Free energy of the Ising ferromagnet on the kagome lattice with two types of bond

The infinite kagome lattice has sites A, B and C in each cell (x,y). With a bare letter meaning cell 0, the bonds of type 1 are the translates of A–B, A–B(−1,0), A–C and A–C(0,−1); those of type 2 are the translates of B–C and B–C(1,−1). Each site has a spin + or −, and δᵢⱼ is 1 for equal spins and 0 otherwise. The Boltzmann weight has a factor (5/3)^δᵢⱼ for each bond of type 1 and 2^δᵢⱼ for each bond of type 2. Up to a shift of the energy's zero, that is H = −ΣJσᵢσⱼ with βJ₁ = 0.255 and βJ₂ = 0.347. Z sums these weights on a box of N sites with free boundaries. Bound p = lim (ln Z)/N, which is −βf per site.

Bounds are rounded outwards (lower ones down, upper ones up). Gaps and percentages come from the printed numbers.

Give the states +, − independent probabilities (7/9, 2/9) on A; (4/5, 1/5) on B and C. By Gibbs–Bogoliubov, p is at least any state's entropy plus its mean log weight, here 0.5102 + (8/9) ln(5/3) + (34/75) ln 2, so p ≥ 1.2784.

Order the sites by y, then x, then letter, and write the weight as a product of one factor W per site, which depends on that site and on a few earlier ones, its shield. Summing over the last site turns its W into a number R(shield), and so on backwards, so each site multiplies Z by between min R and max R. Moving a positive factor from some sites in one W to their translates in another leaves p unchanged, and can make R more even. Each site is numbered 0, and its shield 1, 2, … is the first k of its list.
A: B(−1,0), C(0,−1), C(1,−1), C(−1,0), C(2,−1), C(−2,0), C(3,−1), C(−3,0), C(4,−1), C(5,−1), C(−4,0)
B: A, C(1,−1), C(2,−1), C(−1,0), C(3,−1), C(−2,0), C(4,−1), C(−3,0), C(5,−1), C(−4,0), C(6,−1)
C: B, A, C(−1,0), C(2,−1), C(−2,0), C(1,−1), C(3,−1), C(−3,0), C(4,−1), C(−4,0), C(5,−1)
Shield states are listed up to reversing all spins.

With nothing moved, only the sites that interact with site 0 matter.
A: W = (5/3)^(δ₀₁ + δ₀₂), so R(++) = 25/9 + 1 = 34/9, R(+−) = 2×5/3 = 10/3.
B: W = (5/3)^δ₀₁ · 2^δ₀₂, so R(++) = 10/3 + 1 = 13/3, R(+−) = 5/3 + 2 = 11/3.
C: W = (5/3)^δ₀₂ · 2^δ₀₁, so R(++) = 10/3 + 1 = 13/3, R(+−) = 2 + 5/3 = 11/3.
Hence 10/3 × 11/3 × 11/3 ≤ e^(3p) ≤ 34/9 × 13/3 × 13/3, and 1.267 ≤ p ≤ 1.421.

At k = 2, move factors from 1,2 of A to 0,2 of B and 1,2 of C to 0,1 of B.
A: W = (5/3)^(δ₀₁ + δ₀₂) · (7/8)^δ₁₂, so R(++) = 175/72 + 7/8 = 119/36, R(+−) = 2×5/3 = 10/3.
B: W = (5/3)^δ₀₁ · 2^δ₀₂ · (8/7)^δ₀₂ · (13/11)^δ₀₁, so R(++) = 1040/231 + 1 = 1271/231, R(+−) = 65/33 + 16/7 = 983/231.
C: W = (5/3)^δ₀₂ · 2^δ₀₁ · (11/13)^δ₁₂, and R = 110/39 + 11/13 = 11/3 always.
Hence 119/36 × 983/231 × 11/3 ≤ e^(3p) ≤ 10/3 × 1271/231 × 11/3, and 1.314 ≤ p ≤ 1.403.

At k = 3, move factors from 1,2 of A to 0,2 of B; 1,3 of A to 0,3 of B; 2,3 of A to 3,0 of C; 1,2 of B to 0,3 of A and 1,2 of C to 0,1 of B.
A: W = (5/3)^(δ₀₁ + δ₀₂) · (15/17)^δ₁₂ · (18/19)^(δ₁₃ + δ₂₃) · (19/15)^δ₀₃, so R(+++) = 2.786 + 0.792 = 3.578, R(++−) = 2.451 + 1.118 = 3.569, R(+−+) = R(+−−) = 2.000 + 1.579 = 3.579.
B: W = (5/3)^δ₀₁ · 2^δ₀₂ · (17/15)^δ₀₂ · (19/18)^δ₀₃ · (15/19)^δ₁₂ · (7/6)^δ₀₁, so R(+++) = 3.673 + 0.789 = 4.462, R(++−) = 3.480 + 0.833 = 4.313, R(+−+) = 2.052 + 2.267 = 4.319, R(+−−) = 1.944 + 2.393 = 4.337.
C: W = (5/3)^δ₀₂ · 2^δ₀₁ · (19/18)^δ₀₃ · (6/7)^δ₁₂, so R(+++) = 190/63 + 6/7 = 244/63, R(++−) = 20/7 + 19/21 = 79/21, R(+−+) = 19/9 + 5/3 = 34/9, R(+−−) = 2 + 95/54 = 203/54.
Hence, rounding outwards, 3.568 × 4.312 × 203/54 ≤ e^(3p) ≤ 3.579 × 4.463 × 244/63, and 1.352 ≤ p ≤ 1.375.

At k = 4, move factors from 1,2 of A to 0,2 of B; 1,3 of A to 0,3 of B; 2,3 of A to 3,0 of C; 1,2 of B to 0,3 of A; 2,3 of B to 3,0 of C; 1,2 of C to 0,1 of B and 1,3 of C to 0,4 of B.
A: W = (5/3)^(δ₀₁ + δ₀₂) · (23/26)^δ₁₂ · (49/52)^(δ₁₃ + δ₂₃) · (40/31)^δ₀₃, so R(++++) = R(+++−) = 2.8154 + 0.7855 ≈ 3.601, R(++−+) = R(++−−) = 2.4573 + 1.1414 ≈ 3.599, and otherwise R = 3.597.
B: W = (5/3)^δ₀₁ · 2^δ₀₂ · (26/23)^δ₀₂ · (52/49)^δ₀₃ · (31/40)^δ₁₂ · (34/35)^δ₂₃ · (13/11)^δ₀₁ · (36/35)^δ₀₄, so R(++++) = 4.412, R(+++−) = 4.332, R(++−+) = 4.372, R(++−−) = 3.451 + 0.846 = 4.297, R(+−++) = 4.411, R(+−+−) = 2.0903 + 2.3255 ≈ 4.416, R(+−−+) = 4.299, R(+−−−) = 4.311.
C: W = (5/3)^δ₀₂ · 2^δ₀₁ · (52/49)^δ₀₃ · (35/34)^δ₀₃ · (11/13)^δ₁₂ · (35/36)^δ₁₃, so R(++++) = R(+++−) = 2.9956 + 0.8226 ≈ 3.818, R(++−+) = R(++−−) = 2.821 + 0.924 = 3.745, R(+−++) = R(+−+−) = 2.1242 + 1.6204 ≈ 3.745, R(+−−+) = R(+−−−) = 2.000 + 1.821 = 3.821.
Hence, rounding outwards, 3.596 × 4.297 × 3.744 ≤ e^(3p) ≤ 3.601 × 4.416 × 3.821, and 1.352 ≤ p ≤ 1.369.

Next, arbitrary moved factors are optimized for each side separately, the lower one by a local search. The upper bound is then the Markov entropy decomposition, which replaces the entropy per site by that of a site given its shield. Gaps are relative to Δ = p − 1.2647, the gain over uniformly random states, which is 0.0967 at the midpoint of the best bounds.
k | shield states | p ≥ | p ≤ | gap/Δ | time
2 | 6 | 1.330 | 1.401 | 73% | 0.1 s
3 | 12 | 1.354 | 1.369 | 16% | 0.1 s
4 | 24 | 1.3577 | 1.3653 | 7.9% | 0.2 s
5 | 48 | 1.3603 | 1.3629 | 2.7% | 0.2 s
7 | 192 | 1.36125 | 1.36150 | 0.26% | 0.5 s
9 | 768 | 1.361359 | 1.361391 | 0.033% | 6 s
11 | 3,072 | 1.3613728 | 1.3613774 | 0.0048% | 23 s

Adding C(1,−1) for A, C(2,−1) for B and C(−1,0) for C at k = 3 divides the gap by 4.7, while adding C(−1,0) for A, C(−1,0) for B and C(2,−1) for C at k = 4 removes 49% of it. The Bethe approximation, 1.3470, lies 15% of Δ below the best lower bound. At k = 7, the upper bound is 1.421 with nothing moved, no better with one-site factors, 1.36159 with pairs, no better with triples and 1.36150 with four-site factors, as with all factors.

The local distribution that attains the k = 11 upper bound has, uncertified, ⟨δᵢⱼ⟩ = 0.667 on type 1 and ⟨δᵢⱼ⟩ = 0.697 on type 2, against 0.667 and 0.680 in the product state. With the weight 2^(δᵢⱼ) changed to w^(δᵢⱼ), w = 200/101 gives p ≤ 1.3567607 and w = 101/50 gives p ≤ 1.3660087. As p is convex in ln w, with slope (2/3)⟨δᵢⱼ⟩ on type 2, chords to p ≥ 1.3613728 prove 0.6952 ≤ ⟨δᵢⱼ⟩ ≤ 0.6989, averaged over bonds of type 2.